A sum of squares for a compass model in a field on an infinite chain with third-neighbour bonds

Each site has a spin ½ with Pauli matrices X, Y, Z, and a string is a product of these. H is the sum of h over all shifts of the site numbers. Enclose the ground-state energy per site, e₀, for
  (a) h = 3X₁X₂ + Z₁Z₄ − 2Z₁
  (b) h = −X₁X₂ − Z₁Z₄ − Z₁
  (c) h = X₁X₂ + 3Z₁Z₄ − Z₁

Bounds are rounded outwards (lower ones down, upper ones up). Unless stated otherwise, percentages come from the rounded numbers as printed.

(a) Giving each term its own lowest eigenvalue, e₀ ≥ −6. The aim is to write the energy as a constant plus squares A†A, whose means cannot be negative. H is unchanged by shifts. Average the ground state over them, and write ≃ between operators that then have equal means. In A†A, two strings with real coefficients leave a cross term only if they commute, and a relative factor i reverses that. Take
  A₁ = 8 + 2X₁X₂ + 4X₂X₃ + 2Z₂Z₅ − 3Z₂ − X₂X₄
    A₁² = 98 + 32X₁X₂ + 64X₂X₃ + 32Z₂Z₅ − 48Z₂ − 16X₂X₄ + 16X₁X₃ − 4X₁X₄ − 8X₃X₄ − 12Z₅ ≃ 98 + 88X₁X₂ + 32Z₁Z₄ − 60Z₁ − 4X₁X₄
Let W = A₁², and compare it with the energy term by term:
operator | coefficient in W | in 30h
X₁X₂ | 88 | 90
Z₁Z₄ | 32 | 30
Z₁ | −60 | −60
X₁X₄ | −4 | 0
1 | 98 | 0
So 30h ≃ W − 98 + 2X₁X₂ − 2Z₁Z₄ + 4X₁X₄. As ⟨W⟩ ≥ 0 and no string's mean exceeds 1 in size, e₀ ≥ (−98 − 2 − 2 − 4)/30 = −53/15 ≥ −3.5334.

For an upper bound, take these blocks side by side (unnormalized, with Z = 1 on ↑), repeated every two sites:
  4|↑⟩ − 3|↓⟩ on site 1, with ⟨X₁⟩ = −24/25, ⟨Z₁⟩ = 7/25
  4|↑⟩ + 3|↓⟩ on site 2, with ⟨X₂⟩ = 24/25, ⟨Z₂⟩ = 7/25
A term's mean is the product of its parts' means in the blocks. The terms of h and of its shift by 1 give e₀ ≤ [3·(−24/25)·(24/25) + (7/25)·(7/25) − 2·(7/25) + 3·(24/25)·(−24/25) + (7/25)·(7/25) − 2·(7/25)]/2 = −3.2464.

Hence −3.5334 ≤ e₀ ≤ −3.2464, a gap of 8.8% of the trial energy's depth below the spectrum's mean (at 0). A ring of 12 sites gives −3.290 (uncertified).

(b) Term by term, e₀ ≥ −3. Average as before. Take
  A₁ = 5 − 2Z₁Z₄ − 2X₃X₄ − 3Z₄
    A₁² = 42 − 20Z₁Z₄ − 20X₃X₄ − 30Z₄ + 12Z₁ ≃ 42 − 20Z₁Z₄ − 20X₁X₂ − 18Z₁
Let W = A₁²:
operator | in W | in 20h
X₁X₂ | −20 | −20
Z₁Z₄ | −20 | −20
Z₁ | −18 | −20
1 | 42 | 0
So 20h ≃ W − 42 − 2Z₁. Thus e₀ ≥ (−42 − 2)/20 = −11/5 = −2.2.

For an upper bound, start from the state with Z₁ = Z₂ = 1, repeated every two sites. With c = cos θ and s = sin θ, U = exp(iθG/2) has U†PU = cP + i·sPG if P anticommutes with G. Apply U, with all its repeats, in turn for
  G = X₁Y₂, c₁ = 40/41, s₁ = −9/41
  G = Y₂X₃, c₂ = 40/41, s₂ = −9/41
Only products of the fixed strings have nonzero means in the starting state, so ⟨X₁X₂⟩ = −s₁c₂ = 360/1681, ⟨Z₁Z₄⟩ = ⟨Z₂Z₅⟩ = c₁²c₂² = 2560000/2825761, ⟨Z₁⟩ = ⟨Z₂⟩ = c₁c₂ = 1600/1681, ⟨X₂X₃⟩ = −c₁s₂ = 360/1681. The terms of h and of its shift by 1 give e₀ ≤ [−360/1681 − 2560000/2825761 − 1600/1681 − 360/1681 − 2560000/2825761 − 1600/1681]/2 ≤ −2.0719.

Hence −2.2 ≤ e₀ ≤ −2.0719, a gap of 6.2% of the trial energy's depth below the spectrum's mean (at 0). A ring of 12 sites gives −2.085.

(c) Term by term, e₀ ≥ −5. Average as before. Take
  A₁ = 4X₄X₅ − 4iZ₁Y₄X₅ − iY₂X₃Z₅
    A₁†A₁ = 33 + 32Z₁Z₄ − 8Y₂X₃X₄Y₅ ≃ 33 + 32Z₁Z₄ − 8Y₁X₂X₃Y₄
  A₂ = 5 + X₁X₂ + 5Z₁Z₄ − Z₁ + iZ₁X₃Y₄
    A₂†A₂ = 53 + 10X₁X₂ + 50Z₁Z₄ − 10Z₁ + 2Y₁X₂X₃Y₄ − 10Z₄ + 10X₃X₄ ≃ 53 + 20X₁X₂ + 50Z₁Z₄ − 20Z₁ + 2Y₁X₂X₃Y₄
Let W = A₁†A₁ + 4A₂†A₂:
operator | in W | in 80h
X₁X₂ | 4·20 = 80 | 80
Z₁Z₄ | 32 + 4·50 = 232 | 240
Z₁ | 4·(−20) = −80 | −80
Y₁X₂X₃Y₄ | −8 + 4·2 = 0 | 0
1 | 33 + 4·53 = 245 | 0
So 80h ≃ W − 245 + 8Z₁Z₄. Thus e₀ ≥ (−245 − 8)/80 = −3.1625.

For an upper bound, take the uniform mixture with Z₁Z₄ = Z₂Z₅ = −1, repeated every two sites. Only products of the fixed strings have nonzero means, so ⟨X₁X₂⟩ = ⟨Z₁⟩ = ⟨X₂X₃⟩ = ⟨Z₂⟩ = 0. The terms of h and of its shift by 1 give e₀ ≤ [3·(−1) + 3·(−1)]/2 = −3.

Hence −3.1625 ≤ e₀ ≤ −3, a gap of 5.4% of the trial energy's depth below the spectrum's mean (at 0). A ring of 12 sites gives −3.043. Of the unrounded lower bound's slack in that ring, in shares rounded to add up, the squares in turn hold 16%, 83%, and the leftover terms 1%.